A renormalized lower bound for a spin-½ chain with ZZZ, XX and Z terms

Each site n ∈ ℤ has a spin ½, with Pauli matrices Xₙ, Yₙ, Zₙ, and

H = Σₙ [ZₙZₙ₊₁Zₙ₊₂ + 2 XₙXₙ₊₁ − Zₙ].

Bound the ground-state energy per site, e, by consistent marginals that a matrix-product tensor compresses.

Bounds are rounded outwards (lower ones down, upper ones up). Gaps come from the printed numbers.

Turning every second spin by π about z makes the summand ZₙZₙ₊₁Zₙ₊₂ − 2 XₙXₙ₊₁ − Zₙ, and all below is in that frame. Take the matrix-product state with A(↑) = [[8, −2], [2, 5]] and A(↓) = [[−6, −2], [2, 4]]. On the entries 11, 12, 22 of a symmetric M, its transfer map M → ΣAMAᵀ is [[100, −8, 8], [4, 8, −18], [8, 36, 41]], with leading eigenvalue 101.02. Contracting with the left and right fixed points [[0.875, −0.013], [−0.013, 0.125]] and [[0.875, 0.013], [0.013, 0.125]] (shown rounded) gives ⟨ZₙZₙ₊₁Zₙ₊₂⟩ = −0.16336, ⟨XₙXₙ₊₁⟩ = 0.88609 and ⟨Zₙ⟩ = 0.25668, so e ≤ −2.1922. Bond dimension χ = 48 gives e ≤ −2.2681. The best product state found has −2.1126, which puts the correlation energy at about 0.1555. Gaps to −2.2681, in brackets below, are fractions of that.

Minimizing the energy over density matrices of a window whose left and right marginals agree gives e ≥ −3.098 on 3 sites (534%), −2.435 on 4 (107%), −2.382 on 5 (73%), −2.375 on 6 (69%), −2.328 on 7 (39%) and −2.302 on 8 (22%), the last in 15 s.

Beyond six sites, keep only ω = (1⊗W⊗1)ρ(1⊗W⊗1)ᵀ, of side 4χ², where W sends the inner spins to the product of their matrices: ↑↑ → [[60, −26], [26, 21]], ↑↓ → [[−52, −24], [−2, 16]], ↓↑ → [[−52, 2], [24, 16]], ↓↓ → [[32, 4], [−4, 12]], and so on. If R and L multiply in one more spin's matrix on the right and on the left, the next length's ω′ ⪰ 0 has tr_right ω′ = (1⊗R)ω(1⊗R)ᵀ and tr_left ω′ = (L⊗1)ω(L⊗1)ᵀ. The state is also averaged over the rotation by π about z, which the six-site ρ must respect. The true state meets all these conditions whatever the tensor, so each entry below is a lower bound on e. A column ends when it stalls, closes the gap or grows costly.

sites | side of ρ | the tensor above | a χ = 3 tensor with energy −2.2609 | a χ = 4 tensor with energy −2.2653
8 | 256 | −2.314 (30%), 0.1 s | −2.303 (22%), 0.5 s | −2.303 (22%), 3 s
12 | 4096 | −2.310 (27%), 0.2 s | −2.286 (12%), 1 s | −2.283 (9.6%), 11 s
16 | 65536 | −2.310 (27%), 0.4 s | −2.282 (8.9%), 2 s | −2.2772 (5.9%), 24 s
24 | 2²⁴ | not run | −2.279 (7.0%), 3 s | −2.2736 (3.5%), 47 s
32 | 2³² | not run | −2.279 (7.0%), 7 s | not run

Compression leaves a gap of 0.0055 at best in this table, 6.2 times smaller than the 0.0339 of eight full sites. A random χ = 2 tensor gives −2.366 (63%) on 12 sites. Altogether −2.2736 ≤ e ≤ −2.2681. The lower bound comes from the table's entry for 24 sites and χ = 4, and the upper from the state with χ = 48, by separate certificates that are not printed.

uncertified mean, in the turned frame | optimum on 24 sites, χ = 4 | a trial state of large χ
ZₙZₙ₊₁Zₙ₊₂ | −0.3479 | −0.3265
XₙXₙ₊₁ | 0.8400 | 0.8491
Zₙ | 0.2455 | 0.2435